A dilute two-dimensional Bose gas with a hard core and four repulsive steps

Spinless bosons fill the plane, with ħ = mass = 1 and a pair potential v(r) that is infinite for r < 0.1, 25 up to r = 0.2, 9 up to r = 0.5, 4 up to r = 0.7, 1 up to r = 1 and 0 beyond. We bound the ground-state energy per particle, e, in the thermodynamic limit, at the densities n = 0.0001, n = 5×10⁻⁹, n = 10⁻¹⁵ and n = 10⁻³⁷.

Bounds on e are rounded outwards (lower ones down, upper ones up), and the gaps between them come from the printed numbers. Each k² is rounded down.

Solve ∇²f = vf outwards, with I₀(κr) and K₀(κr), κ = √v: κ = 5 gives f′/f = 8.044 at r = 0.2, κ = 3 gives f′/f = 2.421 at r = 0.5, κ = 2 gives f′/f = 1.738 at r = 0.7 and κ = 1 gives f′/f = 1.0382 at r = 1. Matching ln(r/a) gives the scattering length a = exp(−1/1.0382) = 0.3817. Energies marked * are in units of the dilute limit, 2πn/|ln na²|.

Dyson's lemma. If −∇²f + vf = k²f has f > 0 and f′ ≥ 0 up to R, then integrating along rays in the other particles' Voronoi cells gives H ≥ k²X/2, where X counts the particles with a neighbour within R. The others form a packing, so their share is at most 2/(√3 nR²) (Thue), and e ≥ k²(1 − share)/2.

From above, take such an f with f′(b) just above 0, scaled to 1 from b on. Its product over pairs has e = (n/2)∫g(v − ½∇²ln f) (Jackson–Feenberg). The bracket is nonnegative, and as f ≤ 1 the pair distribution obeys g ≤ f²/(1 − h)², with h = n∫(1 − f²). So e ≤ e₂/(1 − h)², where e₂ = (n/2)∫(f′² + vf²).

Quantity | n = 0.0001 | n = 5×10⁻⁹ | n = 10⁻¹⁵ | n = 10⁻³⁷
na² | 0.0000146 | 7.28×10⁻¹⁰ | 1.46×10⁻¹⁶ | 1.46×10⁻³⁸
R | 150 | 21000 | 4.7×10⁷ | 4.7×10¹⁸
k² | 0.0000169 | 4.45×10⁻¹⁰ | 5.06×10⁻¹⁷ | 2.09×10⁻³⁹
packed share | 0.513 | 0.524 | 0.523 | 0.523
e* ≥ | 0.0729 | 0.0709 | 0.0700 | 0.0691
b | 40 | 6000 | 1.5×10⁷ | 1.5×10¹⁸
h | 0.05614 | 0.02994 | 0.0205 | 0.00831
e₂* | 1.25538 | 1.11578 | 1.0572 | 1.0233
e* ≤ | 1.4092 | 1.1858 | 1.1020 | 1.0406

Cells (Lieb–Yngvason). In Neumann cells of side ℓ, keep a share η of the kinetic energy, with gap Δ = ηπ²/(2ℓ²), and turn the rest into UX, with U = (1 − η)k²/2. In the constant state |0⟩ of p particles, let q be the chance that a pair is within R, and q₀ ≤ 1 its value without walls. Then ⟨X⟩ ≥ x = p(q/q₀)(1 − (1 − q₀)^(p−1)), and counting pairs gives ⟨X²⟩/⟨X⟩ ≤ w = min(p, p(p − 1)q[2 + (p − 2)(4q₀ + (p − 3)q)]/x). Since X ≥ X|0⟩⟨0|X/⟨X⟩, the cell's energy Eₚ is at least the smaller root of E² − (Δ + Uw)E + ΔUx, and E₁ = 0. If Eₚ ≥ μp − c up to a p at which Eₚ ≥ μp, superadditivity extends that to all p, and e ≥ μ − c/(nℓ²). The tables show a few p, and their x, w and Eₚ* use unrounded inputs.

n = 0.0001: ℓ = 140, R = 46, k² = 0.000231 and η = 0.63 give Δ* = 2.81, U* = 0.757 and q = 0.2504. Take μ* = 0.2340.
p | 2 | 3 | 5
x | 0.5008 | 1.248 | 2.987
w | 2.000 | 3.000 | 5.000
Eₚ* | 0.2624 | 0.5914 | 1.172
Eₚ* − μ*p | −0.2056 | −0.1106 | 0.002
The worst of all p ≤ 5 is p = 1, so e* ≥ 0.2340 − 0.234/1.96, which certifies 0.114.

n = 5×10⁻⁹: ℓ = 20000, R = 6200, k² = 5.8×10⁻⁹ and η = 0.51 give Δ* = 4.21, U* = 0.952 and q = 0.2271. Take μ* = 0.3121.
p | 2 | 4 | 6
x | 0.4542 | 1.985 | 3.765
w | 2.000 | 4.000 | 6.000
Eₚ* | 0.3138 | 1.160 | 1.876
Eₚ* − μ*p | −0.3104 | −0.0884 | 0.0034
The worst of all p ≤ 6 is p = 1, so e* ≥ 0.3121 − 0.3121/2, which certifies 0.156.

n = 10⁻¹⁵: ℓ = 4.7×10⁷, R = 1.5×10⁷, k² = 5.3×10⁻¹⁶ and η = 0.38 give Δ* = 4.93, U* = 0.954 and q = 0.2385. Take μ* = 0.34996.
p | 2 | 4 | 6
x | 0.4770 | 2.044 | 3.822
w | 2.000 | 4.000 | 6.000
Eₚ* | 0.34535 | 1.2883 | 2.1004
Eₚ* − μ*p | −0.35457 | −0.11154 | 0.00064
The worst of all p ≤ 6 is p = 2, so e* ≥ 0.34996 − 0.35457/2.209, which certifies 0.189.

n = 10⁻³⁷: ℓ = 4.5×10¹⁸, R = 1.5×10¹⁸, k² = 2.11×10⁻³⁸ and η = 0.22 give Δ* = 7.43, U* = 1.14 and q = 0.2565. Take μ* = 0.4825.
p | 2 | 4 | 6
x | 0.5129 | 2.128 | 3.893
w | 2.000 | 4.000 | 6.000
Eₚ* | 0.4706 | 1.764 | 2.903
Eₚ* − μ*p | −0.4944 | −0.166 | 0.008
The worst of all p ≤ 6 is p = 2, so e* ≥ 0.4825 − 0.4944/2.025, which certifies 0.238.

Result | n = 0.0001 | n = 5×10⁻⁹ | n = 10⁻¹⁵ | n = 10⁻³⁷
e* ≥, cells reoptimized for Temple's Ux(Δ − Uw)/(Δ − Ux) | 0.0834 | 0.119 | 0.158 | 0.222
best gap/upper bound | 92% | 87% | 83% | 77%